Quantum Max Cut on a 3-regular bipartite graph with 8 vertices and 12 edges, with weights

On 8 qubits, hᵢⱼ = (1 − SWAPᵢⱼ)/2 projects on a singlet. Bound the top eigenvalue λ of Σ w hᵢⱼ over the 12 edges:
w = 3 on 1–6, 2–7, 3–8, 4–5
w = 2 on 1–2, 1–4, 2–3, 3–4
w = 1 on 5–6, 5–8, 6–7, 7–8

Bounds are rounded outwards (lower ones down, upper ones up). Percentages come from the printed bounds, and the share of λ that the matching achieves is rounded down.

Any state's score bounds λ from below. A maximum cut, {1,3,5,7} | {2,4,6,8}, takes every edge, and scores 24/2 as a product state. Singlets on the matching 1–6, 2–7, 3–8, 4–5 leave 1/4 on the other edges, and score 12 + 12/4 = 15.

From above, a star of d edges has Σh ≤ (d+1)/2, so the positive parts of 2⟨h⟩ − 1 form a fractional matching. Its dual, yᵢ + yⱼ ≥ w with y = 3 on {2,4,6,8} (0 elsewhere), gives λ ≤ (24 + 12)/2 = 18.

Squares of Hermitian operators are nonnegative, and expand by h² = h and {hᵢⱼ, hᵢₖ} = (hᵢⱼ + hᵢₖ − hⱼₖ)/2. Images are under the 8 symmetries generated by (2 4)(5 7) and (1 2)(3 4)(5 8)(6 7).
  (3 − (h₁₂ + h₁₄) − 2h₁₆)² = 9 − 3.5(h₁₂ + h₁₄) − 6h₁₆ − 0.5h₂₄ − (h₂₆ + h₄₆), weight 7, 4 images
  (10 − 3(h₁₂ + h₁₄) − 8h₁₆)² = 100 − 34.5(h₁₂ + h₁₄) − 72h₁₆ − 4.5h₂₄ − 12(h₂₆ + h₄₆), weight 8, 4 images
  (9 − 7h₁₆ − 3(h₅₆ + h₆₇))² = 81 − 56h₁₆ − 30(h₅₆ + h₆₇) − 10.5(h₁₅ + h₁₇) − 4.5h₅₇, weight 5, 4 images
The weighted sum is ≥ 0, with constant 4×7×9 + 4×8×100 + 4×5×81 = 5072. Dropping non-edges, each coefficient of −h should reach 300w:
  1–2, 1–4, 2–3, 3–4: 2×7×3.5 + 2×8×34.5 = 601
  1–6, 2–7, 3–8, 4–5: 7×6 + 8×72 + 5×56 = 898, short by 2 each
  5–6, 5–8, 6–7, 7–8: 2×5×30 = 300
Since h ≤ 1, λ ≤ (5072 + 8)/300 < 16.9334.

Diagonalization certifies 16.40149 ≤ λ ≤ 16.40150. Measured from the lower end, the stars are 9.7% off and these squares 3.2%. At level k of a hierarchy, a semidefinite program finds the best sum of squares of degree-k polynomials in Paulis or swaps:
  Pauli level 1 (7 moments): λ ≤ 24.0001, 46% off
  swap level 1 (45 moments): λ ≤ 16.4476, 0.28% off
  Pauli level 2 (45 moments): λ ≤ 16.4137, 0.074% off
  swap level 1 plus products of two edges (118 moments, 0.1 s): λ ≤ 16.40150, <0.001% off

Uncertified ⟨h⟩ at swap level 1 (in brackets, the top eigenstate), for one edge of each symmetry class: 0.51 (0.50) on 1–2, 0.86 (0.87) on 1–6, 0.51 (0.50) on 5–6.

Total spin 4 scores 0. For each lower total spin S, the top eigenvalue, and its bound from swap level 1 with ⟨hS²⟩ = S(S+1)⟨h⟩ imposed:
  S = 3, irrep [7,1], dimension 8 − 1 = 7: x/2 ≈ 6.303, where x² − 18x + 68 = 0; bound 6.303
  S = 2, irrep [6,2], dimension 28 − 8 = 20: 11.226; bound 11.545
  S = 1, irrep [5,3], dimension 56 − 28 = 28: 14.435; bound 14.888
  S = 0, irrep [4,4], dimension 70 − 56 = 14: x/2 ≈ 16.401, where x⁴ − 78x³ + 2088x² − 22032x + 71280 = 0; bound 16.448
Only S = 0 has a bound reaching λ.

By the printed squares alone, the matching achieves 15/16.9334 ≥ 88.5% of λ.